Free energy of the Ising antiferromagnet on a two-dimensional net with coordination 3 and 5

The infinite net has sites A, B, C and D in each cell (x,y). The bonds are A–B, A–B(−1,0), A–C, A–C(0,−1), A–D(−1,−1), B–D, C–D and their translates, where a bare letter means cell 0. Each site has a spin + or −, and δᵢⱼ is 1 for equal spins and 0 otherwise. The Boltzmann weight has a factor (1/2)^δᵢⱼ for each bond. Up to a shift of the energy's zero, that is H = −ΣJσᵢσⱼ with βJ = −0.347. Z sums these weights on a box of N sites with free boundaries. Bound p = lim (ln Z)/N, which is −βf per site.

Bounds are rounded outwards (lower ones down, upper ones up). Gaps and percentages come from the printed numbers.

The best product state found is uniform. By Gibbs–Bogoliubov, p is at least any state's entropy plus its mean log weight, here ln 2 + (7/8) ln(1/2), so p ≥ 0.0866.

Order the sites by y, then x, then letter, and write the weight as a product of one factor W per site, which depends on that site and on a few earlier ones, its shield. Summing over the last site turns its W into a number R(shield), and so on backwards, so each site multiplies Z by between min R and max R. Moving a positive factor from some sites in one W to their translates in another leaves p unchanged, and can make R more even. Each site is numbered 0, and its shield 1, 2, … is the first k of its list, but always includes those before the semicolon, with which it interacts.
A: B(−1,0), C(0,−1), D(−1,−1); D(−1,0), C(1,−1), D(0,−1), C(−1,0), D(−2,0), C(2,−1), D(1,−1)
B: A; C(1,−1), D(0,−1), D(−1,0), C(2,−1), D(1,−1), C(−1,0), D(−2,0), C(3,−1), D(2,−1)
C: A; D(−1,0), B, C(−1,0), D(−2,0), C(1,−1), D(0,−1), C(−2,0), D(−3,0), C(2,−1)
D: C, B; D(−1,0), C(1,−1), D(0,−1), C(2,−1), D(1,−1), C(−1,0), D(−2,0), C(3,−1)
Shield states are listed up to reversing all spins.

With nothing moved, only the sites that interact with site 0 matter.
A: W = (1/2)^(δ₀₁ + δ₀₂ + δ₀₃), so R(+++) = 1/8 + 1 = 9/8, R(++−) = R(+−+) = R(+−−) = 1/4 + 1/2 = 3/4.
B: W = (1/2)^δ₀₁, and R = 1/2 + 1 = 3/2 always.
C: W = (1/2)^δ₀₁, and R = 1/2 + 1 = 3/2 always.
D: W = (1/2)^(δ₀₁ + δ₀₂), so R(++) = 1/4 + 1 = 5/4, R(+−) = 2×1/2 = 1.
Hence 3/4 × 3/2 × 3/2 × 1 ≤ e^(4p) ≤ 9/8 × 3/2 × 3/2 × 5/4, and 0.130 ≤ p ≤ 0.288.

At k = 2, move factors from 1,2 of A to 0,2 of B and 2,3 of A to 0,2 of C.
A: W = (1/2)^(δ₀₁ + δ₀₂ + δ₀₃) · (4/5)^(δ₁₂ + δ₂₃), so R(+++) = 2/25 + 16/25 = 18/25, R(++−) = R(+−−) = 1/5 + 2/5 = 3/5, R(+−+) = 1/4 + 1/2 = 3/4.
B: W = (1/2)^δ₀₁ · (5/4)^δ₀₂, so R(++) = 5/8 + 1 = 13/8, R(+−) = 1/2 + 5/4 = 7/4.
C: W = (1/2)^δ₀₁ · (5/4)^δ₀₂, so R(++) = 5/8 + 1 = 13/8, R(+−) = 1/2 + 5/4 = 7/4.
D: W = (1/2)^(δ₀₁ + δ₀₂), so R(++) = 1/4 + 1 = 5/4, R(+−) = 2×1/2 = 1.
Hence 3/5 × 13/8 × 13/8 × 1 ≤ e^(4p) ≤ 3/4 × 7/4 × 7/4 × 5/4, and 0.115 ≤ p ≤ 0.264.

At k = 3, move factors from 1,2 of A to 0,2 of B; 1,3 of A to 0,3 of B; 2,3 of A to 0,2 of C; 2,3 of B to 0,2 of C; 1,3 of C to 1,0 of B and 1,2 of D to 0,3 of C.
A: W = (1/2)^(δ₀₁ + δ₀₂ + δ₀₃) · (9/11)^(δ₁₂ + δ₁₃ + δ₂₃), so R(+++) = 0.0685 + 0.5477 = 0.6162, R(++−) = R(+−+) = R(+−−) = 0.2045 + 0.4091 = 0.6136.
B: W = (1/2)^δ₀₁ · (11/9)^(δ₀₂ + δ₀₃) · (16/15)^δ₂₃ · (14/15)^δ₀₁, so R(+++) = 0.7436 + 1.0667 ≈ 1.810, R(++−) = R(+−+) = 0.5704 + 1.2222 ≈ 1.793, R(+−−) = 0.498 + 1.593 = 2.091.
C: W = (1/2)^δ₀₁ · (11/9)^δ₀₂ · (15/16)^δ₀₂ · (15/14)^δ₁₃ · (5/4)^δ₀₃, so R(+++) = 0.7673 + 1.0714 ≈ 1.839, R(++−) = 0.573 + 1.250 = 1.823, R(+−+) = 0.6696 + 1.2277 ≈ 1.897, R(+−−) = 0.500 + 1.432 = 1.932.
D: W = (1/2)^(δ₀₁ + δ₀₂) · (4/5)^δ₁₂, and R = 1/5 + 4/5 = 1 always.
Hence, rounding outwards, 0.6136 × 1.792 × 1.822 × 1 ≤ e^(4p) ≤ 0.6162 × 2.092 × 1.933 × 1, and 0.173 ≤ p ≤ 0.229.

Next, arbitrary moved factors are optimized for each side separately, the lower one by a local search. The upper bound is then the Markov entropy decomposition, which replaces the entropy per site by that of a site given its shield. Gaps are relative to Δ = p − 0.0866, the gain over uniformly random states, which is 0.104 at the midpoint of the best bounds.
k | shield states | p ≥ | p ≤ | gap/Δ | time
1 | 8 | 0.130 | 0.288 | 152% | 0.04 s
2 | 10 | 0.130 | 0.257 | 122% | 0.04 s
3 | 16 | 0.175 | 0.217 | 40% | 0.05 s
4 | 32 | 0.179 | 0.204 | 24% | 0.06 s
6 | 128 | 0.1879 | 0.1931 | 5.0% | 0.09 s
8 | 512 | 0.1895 | 0.1915 | 1.9% | 0.3 s
10 | 2,048 | 0.19023 | 0.19078 | 0.53% | 3 s

The Bethe approximation, 0.18970, lies 0.51% of Δ below the best lower bound. At k = 8, the upper bound is 0.288 with nothing moved, no better with one-site factors, 0.1923 with pairs, no better with triples and 0.1915 with four-site factors, as with all factors.

The local distribution that attains the k = 10 upper bound has, uncertified, ⟨δᵢⱼ⟩ = 0.332, against 0.500 in the product state. With the weight (1/2)^(δᵢⱼ) changed to w^(δᵢⱼ), the bounds on p are these.
w | product state ≥ | k = 8 ≥ | k = 8 ≤
1/5 | −0.349 | −0.236 | −0.217
1/3 | −0.162 | −0.0233 | −0.0141
2/5 | −0.070 | 0.0664 | 0.0720
1/2 | 0.086 | 0.1895 | 0.1915
3/5 | 0.246 | 0.30284 | 0.30335
2/3 | 0.338 | 0.37423 | 0.37440
4/5 | 0.497 | 0.5087913 | 0.5088001